Torsional levels of nitrobenzene

Let φ be the O–N–C–C dihedral angle of nitrobenzene (SMILES O=[N+]([O-])c1ccccc1). In cm⁻¹, on 2π-periodic functions,

H = −F d²/dφ² + V, F = 0.635, V = 693 − 827 cos 2φ + 122 cos 4φ + 12 cos 6φ.

V was fitted to MP2/def2-TZVP energies along a relaxed scan (rms error 3 cm⁻¹), and F to the inverse reduced moment of inertia; the rounded numbers define H. Let E₀ < E₁ < … be the levels whose states are even in φ and have period π. Bound the ground level E₀ and the spacings above it, and find what they prove about the shape of nitrobenzene. All claims are about this model, not about experiment.

Bounds, including derived ones, the tabulated min U and any figure marked "at least" or "at most", are rounded outwards (lower ones down, upper ones up). Percentages come from the printed numbers.

Between 0° and 90°, V peaks at 90° (1630.0). The well at 0° has V = 0.00 and V″ = 924.00, so its harmonic quantum is √(2·0.635·924.00) = 34.26 and its harmonic ground level 17.13.

For any S(φ), Barta's inequality with exp S gives E₀ ≥ min U, where U = V − 0.635(S″ + S′²). A cosine series S makes U a polynomial in cos 2φ, whose minimum is checked by Sturm's theorem.

S = 7 cos 2φ gives U ≈ 630.77 − 809.22 cos 2φ + 184.23 cos 4φ + 12.00 cos 6φ, with the minimum 17.16 at 8°.

S = 13.81477 cos 2φ − 1.65429 cos 4φ gives a U with the minima 18.28179 at 4° and 18.28183 at 14°.

S = 13.97562 cos 2φ − 1.719191 cos 4φ + 0.01103 cos 6φ gives a U with the minima 18.28239 at 5° and 18.28245 at 17°.

cosines in S | best min U found | distance to the upper bound 18.284404, relative to the zero-point energy 18.3 | time
1 | 17.1 | 6.5% | 70 ms
2 | 18.2817 | 0.015% | 100 ms
3 | 18.2823 | 0.011% | 200 ms
4 | 18.284383 | 0.00011% | 300 ms

Excited levels need another argument. Keep cos mφ for even m ≤ M. Within the omitted waves H ≥ 0.635m², and only the first 3 of them couple back, so a finite matrix bounds every level from below. That floor passes E₁ only from m ≈ √(98.22/0.635) = 12.4. The upper ends are Ritz values, and the results after this table use M = 40. Rows that would repeat the one above are left out.

M | E₀ | E₁ | time
8 | [−161, 22] | [25, 196] | 6 ms
16 | [−25, 19] | [18, 100] | 6 ms
24 | [18.284402, 18.284404] | [98.21524, 98.21601] | 8 ms
32 | [18.284403, 18.284404] | [98.215859, 98.215860] | 10 ms

In this table Barta's bound with 4 cosines is passed at M = 24. The lowest harmonic level, 17.13, is too low by at least 1.1.

With E₁ in [98.215859, 98.215860], the spacing E₁ − E₀ is 79.931 to 79.932. The same truncation works in the other sectors, where the bounds are subtracted before rounding. Among sin mφ with even m, the lowest level is 38.407 to 38.408 above E₀. Among cos mφ with odd m, the lowest level is at most 7×10⁻¹⁰ above E₀. Among sin mφ with odd m, the lowest level is 38.407 to 38.408 above E₀. E₀ is about 1611.7 below the lowest peak, at 90°.

Gaps and ratios use the printed bounds unless stated. Intermediate decimals and uncertified values are each rounded from full precision.